Ground-state phase diagram of the Ising model on the hyperkagome lattice

The infinite hyperkagome lattice has sites (1,−1,−1), (2,0,−1), (−1,1,−1), (1,0,0), (0,1,0), (−1,2,0), (−1,−1,1), (0,0,1), (2,2,1), (0,−1,2), (2,1,2), (1,2,2), repeated with periods (4,0,0), (0,4,0) and (0,0,4), with metric R² = x² + y² + z². Each site has a spin σ = ±1, and H = Σ J σᵢσⱼ, counting each pair once, with couplings labelled by symmetry class.

class | R² | example | pairs per site
1 | 2 | (1,0,0) to (0,1,0) | 2
2 | 6 | (2,0,−1) to (0,1,0) | 2
2″ | 6 | (0,1,0) to (2,2,1) | 1

Bound the ground-state energy per site, E₀, for all real J₁, J₂ and J₂″.

With spatial averages C = ⟨σᵢσⱼ⟩, the energy per site is E = 2J₁C₁ + 2J₂C₂ + J₂″C₂″. An inequality that holds in every state of a small cluster can be averaged over all the cluster's symmetry images. That makes it a linear constraint on these moments in any configuration, periodic or not. Below, a, b, c, … are the values on a cluster's sites, in order, and brackets give the classes of their pairs.

On the triangle a (2,0,−1), b (1,0,0), c (0,1,0) [ab, bc in class 1; ac in 2], ⟨(a−b+c)²⟩ = 3 − 4C₁ + 2C₂ ≥ 1, as the sum is odd, so L₁ = 1 − 2C₁ + C₂ ≥ 0.
On the equilateral triangle a (1,0,0), b (3,−1,1), c (2,1,2) [all pairs in class 2″], (a+b+c)² ≥ 1 gives L₂ = 1 + 3C₂″ ≥ 0.
On the sites of L₁, (a+b+c)² ≥ 1 gives L₃ = 1 + 2C₁ + C₂ ≥ 0.
On (1,0,0), (0,1,0), (0,0,1) [all pairs in class 1], (a+b+c)² ≥ 1 gives L₄ = 1 + 3C₁ ≥ 0.
On the tetrahedron a (0,1,0), b (0,0,1), c (−1,−2,0), d (−2,0,−1) [ab in 1; bc, da in 2; cd in 2″], one of a = b, b = c, c ≠ d, d = a must fail. Their failure rates obey (1 − C₁)/2 + 2(1 − C₂)/2 + (1 + C₂″)/2 ≥ 1, or L₅ = 2 − C₁ − 2C₂ + C₂″ ≥ 0.
On the tetrahedron a (0,0,1), b (−1,−2,0), c (−2,0,−1), d (0,1,0) [da in 1; ab, cd in 2; bc in 2″], one of a = b, b = c, c = d, d ≠ a must fail. Their failure rates obey 2(1 − C₂)/2 + (1 − C₂″)/2 + (1 + C₁)/2 ≥ 1, or L₆ = 2 + C₁ − 2C₂ − C₂″ ≥ 0.
On the tetrahedron a (2,2,1), b (0,1,0), c (1,0,0), d (3,1,−1) [bc in 1; cd, da in 2; ab in 2″], one of a = b, b ≠ c, c ≠ d, d ≠ a must fail. Their failure rates obey (1 − C₂″)/2 + (1 + C₁)/2 + 2(1 + C₂)/2 ≥ 1, or L₇ = 2 + C₁ + 2C₂ − C₂″ ≥ 0.
On a (2,2,1), b (0,1,0), c (2,0,−1), d (3,−2,0), e (4,0,1), f (3,1,3) [bc, de, fa in 2; ab, cd, ef in 2″], one of a = b, b ≠ c, c = d, d ≠ e, e = f, f ≠ a must fail. Their failure rates obey 3(1 − C₂″)/2 + 3(1 + C₂)/2 ≥ 1, or L₈ = 4 + 3C₂ − 3C₂″ ≥ 0.
On (1,−1,−1), (1,0,0), (0,1,0) [ab, bc in 1; ac in a further class 2′, with R² = 6], (a−b+c)² ≥ 1 gives 1 − 2C₁ + C₂′ ≥ 0. On (−1,2,0), (0,0,1), (−2,1,2) [ab, ac in 2; bc in a further class 2‴, with R² = 6], (b+c−a)² ≥ 1 gives 1 − 2C₂ + C₂‴ ≥ 0. On (2,0,−1), (0,1,0), (3,2,0) [ab in 2; ac in 2′; bc in a further class 4, with R² = 10], (b+c−a)² ≥ 1 gives 1 − C₂ − C₂′ + C₄ ≥ 0. On a (1,0,0), b (0,1,0), c (3,−1,1), d (0,0,1), e (2,1,2), f (1,2,2) [ab, ad, bd, ef in 1; ac, ae, ce, df in 2″; bf, de in 2‴; af, be in a further class 3″, with R² = 8; cd in 4; bc, cf in a further class 5″, with R² = 14], ⟨(a+b+c−2d+e−f)²⟩ = 9 − 8C₁ + 10C₂″ − 6C₂‴ − 4C₄ ≥ 1, so 4 − 4C₁ + 5C₂″ − 3C₂‴ − 2C₄ ≥ 0. Adding these four with weights 2, 3, 2 and 1 cancels C₂′, C₂‴ and C₄ and leaves L₉ = 11 − 8C₁ − 8C₂ + 5C₂″ ≥ 0.
On a (0,−1,−2), b (1,−1,−1), c (−2,0,−1), d (−1,1,−1), e (−1,−2,0), f (1,0,0), g (0,1,0), k (−1,−1,1), l (0,0,1), add these lines, whose means follow the arrows:
  −3(fg + fl + gl) − 6(ab + cd + ek) − 8(bf + dg + kl) → −51C₁
  8(af + cg + el) + 6(bl + df + gk) → 42C₂
  9(ac + ae + ce) → 27C₂″
  4(ag + cl + ef) − 4(bd + bk + dk) → 0, in a further class 3, with R² = 8
Over 2⁹ states the least sum is −42, so L₁₀ = 14 − 17C₁ + 14C₂ + 9C₂″ ≥ 0.

These, with the obvious 1 − C₂″ ≥ 0, enclose a polytope with 12 vertices. As E is linear, its least value at a vertex bounds E₀ from below.

vertex | k with Lₖ = 0 | C₁ | C₂ | C₂″ | E
I | 1, 5, 6, 9 | 1 | 1 | 1 | 2J₁ + 2J₂ + J₂″
II | 1, 3, 7, 10 | 0 | −1 | 0 | −2J₂
III | 2, 4, 5, 6 | −1/3 | 1 | −1/3 | (6J₂ − 2J₁ − J₂″)/3
IV | 3, 4, 7, 8 | −1/3 | −1/3 | 1 | (3J₂″ − 2J₁ − 2J₂)/3
V | 2, 3, 4 | −1/3 | −1/3 | −1/3 | (−2J₁ − 2J₂ − J₂″)/3
VI | 1, 8 | 1/3 | −1/3 | 1 | (2J₁ − 2J₂ + 3J₂″)/3
VII | 4, 6 | −1/3 | 1/3 | 1 | (2J₂ + 3J₂″ − 2J₁)/3
VIII | 1, 7, 8 | 1/9 | −7/9 | 5/9 | (2J₁ − 14J₂ + 5J₂″)/9
IX | 2, 3, 10 | −1/15 | −13/15 | −1/3 | (−2J₁ − 26J₂ − 5J₂″)/15
X | 1, 2, 9 | 13/18 | 4/9 | −1/3 | (13J₁ + 8J₂ − 3J₂″)/9
XI | 2, 5, 9 | 2/3 | 1/2 | −1/3 | (4J₁ + 3J₂ − J₂″)/3
XII | 1, 2, 10 | 3/11 | −5/11 | −1/3 | (18J₁ − 30J₂ − 11J₂″)/33

Periodic structures realize these:
I: σ = +1 everywhere.
II: σ = −1 only at (0,0,1), (3,3,1), (2,1,2), (0,3,2), (2,0,3), (3,1,3), with periods (4,0,0), (0,4,0), (0,0,4) (12-site cell).
III: σ = +1 only where 2x + y ≡ 2, 3 mod 4 (12-site cell).
IV: σ = −1 only where x + 2y ≡ 2, 3 mod 4 (12-site cell).
V: σ = −1 only where x ≡ 0 mod 2 (12-site cell).
VI: σ = −1 only at (2,0,−1), (3,−2,0), (1,0,0), (2,−2,1), (3,−1,1), (0,0,1), (2,1,2), (1,2,2), (0,3,2), (3,1,3), (1,3,3), (0,1,4), with periods (4,0,0), (0,4,4), (0,4,−4) (24-site cell).
VII: σ = −1 only at (2,1,−2), (2,0,−1), (3,−2,0), (0,1,0), (0,0,1), (2,2,1), (3,3,1), (1,2,2), (0,3,2), (1,−1,3), (3,1,3), (1,0,4), with periods (4,0,0), (0,4,4), (0,4,−4) (24-site cell).
VIII: σ = −1 only at (1,0,−4), (3,2,−4), (2,2,−3), (3,3,−3), (2,1,−2), (2,0,−1), (1,0,0), (0,0,1), (3,3,1), (2,1,2), (0,3,2), (2,0,3), (3,1,3), (3,2,4), (3,3,5), (0,3,6), (2,0,7), (1,3,7), with periods (4,0,0), (0,4,0), (0,0,12) (36-site cell).
IX: σ = −1 only at (0,0,−7), (3,3,−7), (2,1,−6), (0,3,−6), (2,0,−5), (3,1,−5), (0,0,−3), (2,2,−3), (3,3,−3), (2,1,−2), (2,0,−1), (1,0,0), (0,0,1), (2,2,1), (3,3,1), (2,0,3), (1,3,3), (1,0,4), (3,2,4), (2,2,5), (3,3,5), (2,0,7), (3,1,7), (1,3,7), (3,2,8), (3,3,9), (0,3,10), (2,0,11), (3,1,11), (1,3,11), with periods (4,0,0), (0,4,0), (0,0,20) (60-site cell).

No structure was found for X, XI or XII, so the bounds do not meet everywhere. At J₁ = −3, J₂ = 2, J₂″ = 2, for example, XII and II give −136/33 ≤ E₀ ≤ −4, a gap of 1.3% of the range of the realized vertices' energies, −4 to 16/3. A realized vertex is a ground state wherever no adjacent vertex (in brackets) is lower, for example:
III: 2J₁ + J₂″ ≥ 0 (I), J₂ ≤ 0 (V), J₂″ ≥ J₂ (VII), 2J₁ ≥ J₂ (XI).
IV: 2J₁ ≥ 4J₂ + 3J₂″ (II), J₂″ ≤ 0 (V), J₁ ≥ 0 (VI), J₂ ≥ 0 (VII), 2J₁ ≥ 2J₂ + J₂″ (VIII).
V: J₂ ≥ 0 (III), J₂″ ≥ 0 (IV), J₁ ≥ 2J₂ (IX).
VI: J₁ + 2J₂ ≥ 0 (I), J₁ ≤ 0 (IV), J₁ + 2J₂ + J₂″ ≤ 0 (VIII).
VII: 2J₁ + J₂ ≥ 0 (I), J₂ ≥ J₂″ (III), J₂ ≤ 0 (IV).
VIII: 2J₁ + 4J₂ + 5J₂″ ≤ 0 (II), 2J₂ + J₂″ ≥ 2J₁ (IV), J₁ + 2J₂ + J₂″ ≥ 0 (VI).
IX: 2J₁ + 5J₂″ ≥ 4J₂ (II), 2J₂ ≥ J₁ (V), 14J₁ + 17J₂ ≥ 0 (XII).

The last table starts from the box in which each moment has its own range, and admits the Lₖ by cluster size. It counts the region's vertices and those that a structure realizes. The searches whose results were kept took 0.7 s.

inequalities | vertices | realized | relative volume
none | 8 | 1 | 4.83
up to 3 sites | 8 | 4 | 1.25
up to 4 sites | 9 | 6 | 1.01
up to 6 sites | 11 | 8 | 1.002
up to 9 sites | 12 | 9 | 1.000